Enclosing the natural occupation numbers of the aniline radical cation

The aniline radical cation, C₆H₇N⁺, is the planar ring C(NH₂)–CH–CH–CH–CH–CH, numbered 1 to 6 in that order, with N7 on C1. The ring atoms lie on a circle in the yz plane, with z pointing from its centre to C1 and numbers increasing from +z towards +y, and outside bonds are radial (120° angles within substituents). Its bonds, and their symmetric copies, are C1–C2 = 1.44, C2–C3 = 1.38, C3–C4 = 1.42, C1–N7 = 1.34, N–H = 1.01 and C–H = 1.09 Å. Ĥ is the Coulomb Hamiltonian of 7 π electrons (42 more are frozen) in 7 orbitals: π₁² π₂² π₃² π₄¹ of Hartree–Fock (ROHF) in cc-pVDZ, and the 3 virtual π combinations closest to the STO-3G space. Its rounded integrals define a finite-basis problem, not the continuum one. Energies are in mEh, with totals counted from E(ROHF) = −285.510 Eh. The spin-averaged Fock levels are π₁ −738 (40% on N7), π₂ −629 (33% on N7), π₃ −541 (26% each on C2 and C6), π₄ −357 (37% on C4), π₅ 47 (39% on C1), π₆ 56 (26% each on C3 and C5) and π₇ 257 (17% each on C3 and C5). Percentages are uncertified weights of orbitals on atoms and, below, of vectors in excitations i → a of the ROHF determinant (only the largest are listed).

ψ is the lowest of 404 ²B₁ states (in C₂v), and n₁ ≥ … ≥ n₇ are the eigenvalues of its spin-summed one-electron density matrix. Given sharp floors L under its energy and β under the next level, bound them from the energies E and occupations of trial states φ: configuration interaction truncated by excitation rank. Bounds are rounded outwards. Widths are taken from the printed bounds; other table entries, intermediate steps and diagnostics use unrounded values.

As an exception, sums of occupations come from their rounded bounds. The margin (±) from Weyl's inequality is rounded up.

The second ²B₁ level (73% π₂ → π₄), rounded down, is β = 69. A verified Cholesky factorization of Ĥ − β plus a rank-one term proves that only ψ lies below it (this step needs the whole matrix, and is not timed below). A converged Temple bound gives L ≈ −68.6833. By Eckart, the angle between φ and ψ has sin²θ ≤ (E − L)/(β − L). Half of any orbital's occupation is a probability, sin²α, and no measurement separates two states by more than their angle, so α moves by at most θ. By min–max this holds for each n_k.

CISDT lies 1.5213 above L, so θ ≤ arcsin √(1.5213/137.683) ≈ 0.1054. Its n₅ = 0.0697 has α = 0.1878, so ψ's lies between 2 sin²(0.1878 − θ) and 2 sin²(0.1878 + θ), in [0.013, 0.167]. Its n₃ = 1.9254 has α = 1.3764, so ψ's lies between 2 sin²(1.3764 − θ) and 2 sin²(1.3764 + θ), in [1.825, 1.985]. Weyl's inequality with the trace distance gives only n₅ = 0.0697 ± 0.211, which does not even prove it positive. The last column divides by the uncertified true n₅ = 0.0744.
φ | dimension | ms to find φ | E − L | θ ≤ | true θ (uncertified) | n₃ of φ | of ψ | n₅ of φ | of ψ | width/n₅
ROHF | 1 | <0.1 | 68.7 | 0.785 | 0.33 | 2 | [1.002, 2] | 0 | [0, 0.998] | 13
CIS | 15 | 0.4 | 54.2 | 0.679 | 0.27 | 1.9783 | [1.005, 2] | 0.0216 | [0, 0.995] | 13
CISD | 89 | 0.9 | 4.12 | 0.174 | 0.064 | 1.9332 | [1.754, 2] | 0.0629 | [0, 0.239] | 3.2
CISDT | 239 | 4 | 1.52 | 0.106 | 0.032 | 1.9254 | [1.825, 1.985] | 0.0697 | [0.013, 0.167] | 2.1
CISDTQ | 361 | 9 | 0.0528 | 0.0196 | 0.0050 | 1.9208 | [1.904, 1.936] | 0.0742 | [0.060, 0.090] | 0.40
CISDTQ5 | 399 | 11 | 0.00871 | 0.00796 | 0.0018 | 1.9206 | [1.914, 1.927] | 0.0744 | [0.068, 0.081] | 0.17

With CISDTQ5's θ ≤ 0.00796:
occupation | φ's natural orbital | in φ | α | in ψ
n₁ | 89% π₁ | 1.9767 | 1.4626 | [1.9731, 1.9800]
n₂ | 89% π₂ | 1.9432 | 1.4015 | [1.937, 1.949]
n₃ | 100% π₃ | 1.9206 | 1.3702 | [1.914, 1.927]
n₄ | 99% π₄ | 1.0077 | 0.7893 | [0.991, 1.024]
n₅ | 100% π₆ | 0.0744 | 0.1941 | [0.068, 0.081]
n₆ | 82% π₅ | 0.0498 | 0.1585 | [0.0449, 0.0549]
n₇ | 82% π₇ | 0.0276 | 0.1177 | [0.0239, 0.0314]

The weak occupations, from n₅ on, add up to [0.136, 0.168], while 7 less the others gives [0.120, 0.185]. Between 0.02 and 1.98, a common rule for choosing active orbitals, lie n₂ to n₇, and n₁ remains undecided. Lowering L by 0.1 would widen n₅ to [0.054, 0.098], by 1 to [0.023, 0.153] and by 10 to [0, 0.391].